The 2⁺ sectors of Ps₂, or an equal-mass biexciton

Two holes (1, 2) of charge +1 and mass 1 and two electrons (3, 4) of charge −1 and mass 1 move in continuous three-dimensional space, with H = Σ pᵢ²/2mᵢ + Σᵢ<ⱼ qᵢqⱼ/rᵢⱼ, ħ = 1 and zero total momentum. The orbital function has L = 2 and even parity. A sector is named by its signs under exchange of the holes and of the electrons, +1 for a spin singlet and −1 for a triplet. The exchange C of 1 with 3 and 2 with 4 maps (+1, −1) to (−1, +1), and splits each of the others in two. Where does each sector's continuum start, and can levels be proved to lie below it?

Bounds are rounded outwards (lower ones down, upper ones up).

A trial energy proves binding if it's below the lowest breakup that the sector's symmetry allows. An exciton has the reduced mass 1/2, levels at (−1/4)/n², and ⟨r⟩ = 3.00 in 1s. Two 1s excitons need a relative angular momentum ℓ = 2. Exchanging both the holes and the electrons swaps them, so the product of the signs must be (−1)^ℓ = +1. Excitons in different states can be combined with any signs. C multiplies by their internal parities. A verified local energy (Barta) puts both trions above −0.2638, which is higher than any threshold below.

The trial functions are sums of 1, 4, 12, 35, 100 and 300 correlated Gaussians times a traceless symmetric product of two vectors, projected on each sector, optimized under a growing cap on their widths and evaluated in ball arithmetic. A last basis of 450 is optimized for four levels. Mean distances are uncertified.

Sector (+1, +1, C = +1): the signs' product is +1, and the threshold is 1s + 1s, at (−1/4)(1 + 1) = −1/2 ≈ −0.50000.
Upper bounds: −0.44166, −0.48982, −0.49639, −0.49907, −0.49983, −0.49997 (51 s).
Four Ritz values: −0.49996, −0.49990, −0.49981, −0.49968.
The best, −0.49997, isn't below the threshold, which neither proves nor excludes binding.

Sector (+1, +1, C = −1): the signs' product is +1, and the threshold is 1s + 2p, at (−1/4)(1 + 1/4) = −5/16 ≈ −0.31250.
Upper bounds: −0.27111, −0.30902, −0.31202, −0.31239, −0.31240, −0.31248 (88 s).
Four Ritz values: −0.31249, −0.31247, −0.31245, −0.31242.
The best, −0.31249, isn't below the threshold, which neither proves nor excludes binding.

Sector (−1, +1): the signs' product is −1, and the threshold is 1s + 2s, at (−1/4)(1 + 1/4) = −5/16 ≈ −0.31250.
Upper bounds: −0.27341, −0.31053, −0.31193, −0.31235, −0.31241, −0.31248 (35 s).
Four Ritz values: −0.31249, −0.31248, −0.31247, −0.31245.
The best, −0.31249, isn't below the threshold, which neither proves nor excludes binding.

Sector (−1, −1, C = +1): the signs' product is +1, and the threshold is 1s + 1s, at (−1/4)(1 + 1) = −1/2 ≈ −0.50000.
Upper bounds: −0.44158, −0.49036, −0.49660, −0.49906, −0.49980, −0.49994 (72 s).
Four Ritz values: −0.49996, −0.49990, −0.49982, −0.49969.
The best, −0.49996, isn't below the threshold, which neither proves nor excludes binding.

Sector (−1, −1, C = −1): the signs' product is +1, and the threshold is 1s + 2p, at (−1/4)(1 + 1/4) = −5/16 ≈ −0.31250.
Upper bounds: −0.27101, −0.30901, −0.31206, −0.31239, −0.31247, −0.31248 (88 s).
Four Ritz values: −0.31249, −0.31247, −0.31245, −0.31242.
The best, −0.31249, isn't below the threshold, which neither proves nor excludes binding.